The valence population of Mg in HMgF from energy bounds alone

HMgF is linear, in the order H–Mg–F along z. It has Mg–H = 1.68 Å and Mg–F = 1.76 Å. Ĥ is the Coulomb Hamiltonian of 10 electrons (12 more are frozen) in 9 orbitals: 5σ² 6σ² 2π⁴ 7σ² of Hartree–Fock (RHF) in cc-pVDZ, and the 4 virtual combinations closest to the ANO-RCC-MB space. Its rounded integrals define a finite-basis problem, not the continuum one. Energies are in mEh, with totals counted from E(RHF) = −299.679 Eh. The Fock levels are 5σ −1451 (92% on F), 6σ −568 (96% on F), 2π −542 (98% on F), 7σ −412 (59% on H), 3π 94 (98% on Mg), 8σ 142 (81% on Mg) and 9σ 419 (68% on Mg). Percentages are uncertified weights of orbitals on atoms and, below, of vectors in excitations i → a of the RHF determinant (only the largest are listed).

ψ is the lowest of 1436 ¹A₁ states (in C₂v), and A is the valence population of Mg, the number of electrons in its atomic orbitals. Operators are projected on these states. Atomic orbitals are the valence ANO-RCC-MB functions, projected on the active orbitals and Löwdin-orthogonalized. Enclose ⟨A⟩ in ψ from the concavity of the lowest energy of Ĥ + λA, using a sharp floor under the second level and these trial states, found anew at each λ in fixed orbitals: configuration interaction truncated by excitation rank. Bounds are rounded outwards. Widths are taken from the printed bounds; other table entries, intermediate steps and diagnostics use unrounded values.

As exceptions, the worked example's bounds on ⟨A⟩, its δ, each λ* and ratios quoted in the text come from the printed numbers. The Ritz bound U is rounded up, and Temple's L down.

Shell by shell, RHF gives 2×0.0788 (5σ) + 2×0.0321 (6σ) + 4×0.0234 (2π) + 2×0.3961 (7σ) ≈ 1.108. A's spectrum lies between A₋ = 0 and A₊ = 8. With ψ as a trial state, the lowest ¹A₁ level of Ĥ + λ(A − 1.11) obeys E₀(λ) ≤ E₀(0) + λ(⟨A⟩ − 1.11). So ⟨A⟩ is enclosed by a Ritz bound U ≥ E₀(0) and Temple's L = E − σ²/(β − E) ≤ E₀(±λ), where E and σ are a trial state's mean energy and spread. β is the second level (at λ = 0, 76% 7σ → 8σ) rounded down, and is proved by an untimed Cholesky factorization after lifting the lowest state. λ is in mEh.

CISDT (298 functions) has U = −22.50. At λ = 50, L = −22.262 − 19.419²/(326 + 22.262) ≈ −23.35, so ⟨A⟩ ≥ 1.11 + (−23.35 + 22.50)/50 ≈ 1.09. At λ = −50, L = −28.338 − 25.579²/(282 + 28.338) ≈ −30.45, so ⟨A⟩ ≤ 1.11 + (−22.50 + 30.45)/50 ≈ 1.27.
λ | E | σ | β | L | ⟨A⟩
−200 | −84.90 | 27.7 | 115 | −88.73 | ≤ 1.45
−100 | −40.28 | 27.6 | 231 | −43.08 | ≤ 1.32
−50 | −28.34 | 25.6 | 282 | −30.45 | ≤ 1.27
−20 | −24.14 | 23.9 | 300 | −25.91 | ≤ 1.29
−10 | −23.21 | 23.3 | 305 | −24.87 | ≤ 1.35
0 | −22.50 | 22.7 | 310 | −24.05 | –
10 | −22.02 | 22.0 | 314 | −23.47 | ≥ 1.01
20 | −21.76 | 21.4 | 318 | −23.11 | ≥ 1.07
50 | −22.26 | 19.4 | 326 | −23.35 | ≥ 1.09
100 | −27.19 | 16.3 | 336 | −27.93 | ≥ 1.05
200 | −51.05 | 12.7 | 346 | −51.46 | ≥ 0.96

Summed over excited states, the uncertified curvature −E₀″(0) is χ = 2×0.292²/333 (76% 7σ → 8σ) + 2×0.317²/415 (47% 2π → 3π) + 2×0.217²/579 (76% 2π 7σ → 3π 8σ) + 2×0.446²/602 (62% 7σ → 9σ) + … ≈ 0.00224. If the uncertainty δ = U − L(0) = 1.55 and χ stayed constant, ±λ would give a width of 2δ/λ + χλ, which is least, 0.17, at λ* = √(3.10/0.00224) ≈ 37. Of the actual 0.18, rounding aside, about 64% comes from curvature, 31% from the errors of L and the rest from the error of U. Upper bounds E cannot replace L: doing so at λ = ±0.5 would claim [1.16866, 1.16978], and miss the true 1.17060.

For each trial space, trying round λ in a range set by λ*, the excitation gap and A's spread, and with the width in units of 0.0627, the distance from RHF's 1.1079 to the uncertified true 1.1706:
trial | dimension | ms each | δ | λ* | best λ tried | lower | upper | width
RHF | 1 | <0.1 | 79 | 270 | 200, −100 | 0.3 | 2.6 | 37
CISD | 78 | 0.5 | 5.9 | 73 | 100, −50 | 1.01 | 1.38 | 5.9
CISDT | 298 | 4 | 1.6 | 37 | ±50 | 1.09 | 1.27 | 2.9
CISDTQ | 751 | 52 | 0.11 | 9.9 | ±10 | 1.148 | 1.193 | 0.72
CISDTQ5 | 1163 | 190 | 0.00093 | 0.91 | ±1 | 1.1685 | 1.1727 | 0.067
CISDTQ56 | 1380 | 230 | 8.6×10⁻⁵ | 0.28 | ±0.2 | 1.1699 | 1.1713 | 0.022

From CISDT to CISDTQ56, δ shrinks 19000-fold and the width 130-fold. The RHF value, 1.10786, is first excluded by CISDTQ, and CISDTQ56 proves that correlation in this space raises ⟨A⟩ by 0.0620 to 0.0635. The net charge on Mg, 2 − ⟨A⟩, lies in [0.8287, 0.8301]. Of the uncertified shift, 0.0627, changes of occupation (chiefly 2π −0.008, 7σ −0.037, 3π +0.009, 8σ +0.025 and 9σ +0.017) supply 0.0255. The other 0.0372 is off-diagonal, A_pq times the density matrix, with its largest terms from 2π–3π (4×0.151×0.0311 ≈ 0.019), 7σ–8σ (2×0.249×0.0316 ≈ 0.016) and 6σ–8σ (2×0.160×0.0249 ≈ 0.0080).

Varying Mg–H, with new orbitals, CISDTQ56 gives:
Mg–H | RHF value | β − U | δ | λ | lower | upper
1.50 Å | 1.066 | 347 | 6.9×10⁻⁵ | ±0.2 | 1.1286 | 1.1298
1.68 Å | 1.108 | 333 | 8.6×10⁻⁵ | ±0.2 | 1.1699 | 1.1713
2.00 Å | 1.149 | 299 | 0.00014 | ±0.5 | 1.2153 | 1.2171
2.30 Å | 1.156 | 267 | 0.00024 | ±0.5 | 1.2342 | 1.2364
2.70 Å | 1.139 | 233 | 0.00045 | ±0.5 | 1.2481 | 1.2512

So ⟨A⟩ rises at each step from 1.50 Å to 2.70 Å.